Bounds on the spin states of two spin-1/2 ions joined by two ligands at 100°

The cluster has six orbitals and 10 electrons, with model parameters in eV:
- ions A and B: orbital d₁ at ε = −6; U = 8
- ligands L and M: orbitals x and y at ε = −6; U = 3, J = 0.6
Each atom has Σ εᵢnᵢ + U Σ nᵢ↑nᵢ↓, plus Kanamori's (U − 5J/2)nᵢnⱼ − 2J Sᵢ·Sⱼ + J(c†ᵢ↑c†ᵢ↓cⱼ↓cⱼ↑ + h.c.) for each pair of its orbitals. The hopping −t Σσ (c†ᵢσ cⱼσ + h.c.) has t = 0.92 for A(d₁)–L(x) and A(d₁)–M(x); t = −0.92 for B(d₁)–L(x) and B(d₁)–M(x); t = 0.77 for A(d₁)–L(y), B(d₁)–L(y), A(d₁)–M(y) and B(d₁)–M(y); t = 0.1 for A(d₁)–B(d₁).

E(S) is this finite model's lowest energy with total spin S, measured from −36 eV, the rounded minimum without hopping. Which spin is lowest, and how much of the Hilbert space does a proof need?

Bounds are rounded outwards (lower ones down, upper ones up, after a tiny safety margin that can shift even round values). Differences and percentages come from the printed numbers.

Write n(s) for an atom with n electrons and spin s. The atomic multiplets used below are
- A and B: 0(0) at 0; 1(1/2) at −6; 2(0) at −4
- L and M: 2(1) at −10.8; 2(0) at −9.6 and −8.4; 3(1/2) at −12; 4(0) at −12

Sort the states of spin S into classes by the multiplet on each atom, merging classes that differ by a symmetry of the bond pattern. If a state's parts have lengths xₖ, then ⟨H⟩ ≥ Σ fₖxₖ² − 2Σ τₖₗxₖxₗ, where fₖ is class k's atomic energy and τₖₗ, for l < k, is the norm of the hopping between two classes. So this comparison matrix's lowest eigenvalue bounds E(S) from below. The matrix has six classes for S = 0 and four classes for S = 1. Hopping within a class lowers f by the amount shown.

class | A L M B | f | τ to earlier rows, S = 0 | τ to earlier rows, S = 1 | x² at the bound, S = 0 | true weight
1 | 1(1/2) 4(0) 4(0) 1(1/2) | 0 | – | – | 0.472 | 0.571
2 | 2(0) 4(0) 3(1/2) 1(1/2) | 2 | 2.40 to 1, 0.100 within | 2.40 to 1, 0.100 within | 0.435 | 0.376
3 | 2(0) 3(1/2) 3(1/2) 2(0) | 4 | 1.84 to 2 | 1.84 to 2 | 0.036 | 0.033
4 | 2(0) 4(0) 2(1) 2(0) | 5.2 | no such state | 1.70 to 2 | – | –
5 | 2(0) 4(0) 2(0) 2(0) | 6.4 | 1.70 to 2 | no such state | 0.016 | 0.015
6 | 2(0) 4(0) 2(0) 2(0) | 7.6 | 1.70 to 2 | no such state | 0.013 | 0.001
7 | 2(0) 4(0) 4(0) 0(0) | 8 | 0.200 to 1, 2.40 to 2 | no such state | 0.028 | 0.004

With their entries unrounded, the matrices' lowest eigenvalues are at least −2.354 and −1.978. Next, keep all states below a cut in f. Alone they give an upper bound. Keeping their coupling to the rest, whose own block is replaced by floors from its comparison matrix, gives a lower bound. For S = 0 the cuts keep 1, 9 and 13 of 21 states. The last row is a verified diagonalization, and the others took 0.06 s in all.

method | E(0) | E(1)
classes by charge alone | ≥ −2.254 | ≥ −1.978
classes by multiplet | ≥ −2.354 | ≥ −1.978
cut at 1 eV | [−2.354, 0.001] | [−1.978, 0.001]
cut at 3 eV | [−1.942, −1.605] | [−1.899, −1.594]
cut at 6 eV | [−1.942, −1.778] | [−1.899, −1.898]
all states | [−1.9414, −1.9413] | [−1.8981, −1.8980]

For S = 0 the multiplet bound misses the last row's upper end by 0.4127 eV, or 21% of |E(0)|, which measures the gain from hopping. Making the true state's couplings between classes all negative changes nothing, so the slack comes from its parts not attaining the norms and floors. Finer classes needn't help: for S = 0, splitting the charge classes by multiplet lowers the bound. The ground state is a singlet, and the triplet is 43.2 to 43.4 meV higher. Given its upper bound, the rows down to the cut at 3 eV already exclude the other spin shown.

With every hopping scaled, the bound by multiplet and a numerical eigenvector give these brackets.

factor | E(0) | E(1) | width/|E(0)|
0.25 | [−0.1814, −0.1726] | [−0.1743, −0.1712] | 5.1%
0.5 | [−0.698, −0.620] | [−0.633, −0.613] | 13%
1.5 | [−4.368, −3.510] | [−3.550, −3.398] | 24%
2 | [−6.518, −5.190] | [−5.204, −4.981] | 26%